Quantum Max Cut on a graph with 6 vertices and 9 edges, with weights

On 6 qubits, hᵢⱼ = (1 − SWAPᵢⱼ)/2 projects on a singlet. Bound the top eigenvalue λ of Σ w hᵢⱼ over the 9 edges:
w = 3 on 2–3, 2–6, 3–5, 5–6
w = 1 on 1–2, 2–5, 3–4, 4–5, 4–6

Bounds are rounded outwards (lower ones down, upper ones up). Percentages come from the printed bounds, and the share of λ that the matching achieves is rounded down.

Any state's score bounds λ from below. A maximum cut, {1,3,6} | {2,4,5}, misses 2–5, 4–5, and scores 15/2 as a product state. Singlets on the matching 2–6, 3–5 leave 1/4 on the other edges, and score 6 + 11/4 = 8.75.

From above, a star of d edges has Σh ≤ (d+1)/2, so the positive parts of 2⟨h⟩ − 1 form a fractional matching. Its dual, yᵢ + yⱼ ≥ w with y = 2 on {2,5} and 1 on {3,6} (0 elsewhere), gives λ ≤ (17 + 6)/2 = 11.5.

Squares of Hermitian operators are nonnegative, and expand by h² = h and {hᵢⱼ, hᵢₖ} = (hᵢⱼ + hᵢₖ − hⱼₖ)/2. Images are under (3 6).
  (9 − 3h₁₂ − 5(h₂₃ + h₂₆))² = 81 − 30h₁₂ − 45(h₂₃ + h₂₆) − 7.5(h₁₃ + h₁₆) − 12.5h₃₆, weight 9
  (6 − 3h₂₃ − 2h₃₄ − 4h₃₅)² = 36 − 18h₂₃ − 13h₃₄ − 22h₃₅ − 3h₂₄ − 6h₂₅ − 4h₄₅, weight 8, 2 images
  (9 − 5h₂₃ − 2h₃₄ − 6h₃₅)² = 81 − 45h₂₃ − 21h₃₄ − 51h₃₅ − 5h₂₄ − 15h₂₅ − 6h₄₅, weight 6, 2 images
  (9 − 6(h₃₅ + h₅₆) − 2h₄₅)² = 81 − 48(h₃₅ + h₅₆) − 20h₄₅ − 6(h₃₄ + h₄₆) − 18h₃₆, weight 7
The weighted sum is ≥ 0, with constant 9×81 + 2×8×36 + 2×6×81 + 7×81 = 2844. Dropping non-edges, each coefficient of −h should reach 273w:
  1–2: 9×30 = 270, short by 3
  2–3, 2–6: 9×45 + 8×18 + 6×45 = 819
  2–5: 2×8×6 + 2×6×15 = 276
  3–4, 4–6: 8×13 + 6×21 + 7×6 = 272, short by 1 each
  3–5, 5–6: 8×22 + 6×51 + 7×48 = 818, short by 1 each
  4–5: 2×8×4 + 2×6×6 + 7×20 = 276
Since h ≤ 1, λ ≤ (2844 + 7)/273 < 10.4433.

Diagonalization certifies 10.27793 ≤ λ ≤ 10.27794. Measured from the lower end, the stars are 12% off and these squares 1.6%. At level k of a hierarchy, a semidefinite program finds the best sum of squares of degree-k polynomials in Paulis or swaps:
  Pauli level 1 (11 moments): λ ≤ 14.0001, 36% off
  swap level 1 (38 moments): λ ≤ 10.27816, 0.0022% off
  Pauli level 2 (38 moments): λ ≤ 10.27794, <0.001% off
  swap level 2 (47 moments, 0.1 s): λ ≤ 10.27794, <0.001% off

Total spin 3 scores 0. For each lower total spin S, the top eigenvalue, and its bound from swap level 1 with ⟨hS²⟩ = S(S+1)⟨h⟩ imposed:
  S = 2, irrep [5,1], dimension 6 − 1 = 5: x/2 ≈ 6.523, where x⁴ − 27x³ + 230x² − 662x + 474 = 0; bound 6.524
  S = 1, irrep [4,2], dimension 15 − 6 = 9: 10.071; bound 10.072
  S = 0, irrep [3,3], dimension 20 − 15 = 5: x/2 ≈ 10.278, where x³ − 48x² + 749x − 3800 = 0; bound 10.278
Only S = 0 has a bound reaching λ.

By the printed squares alone, the matching achieves 8.75/10.4433 ≥ 83.7% of λ.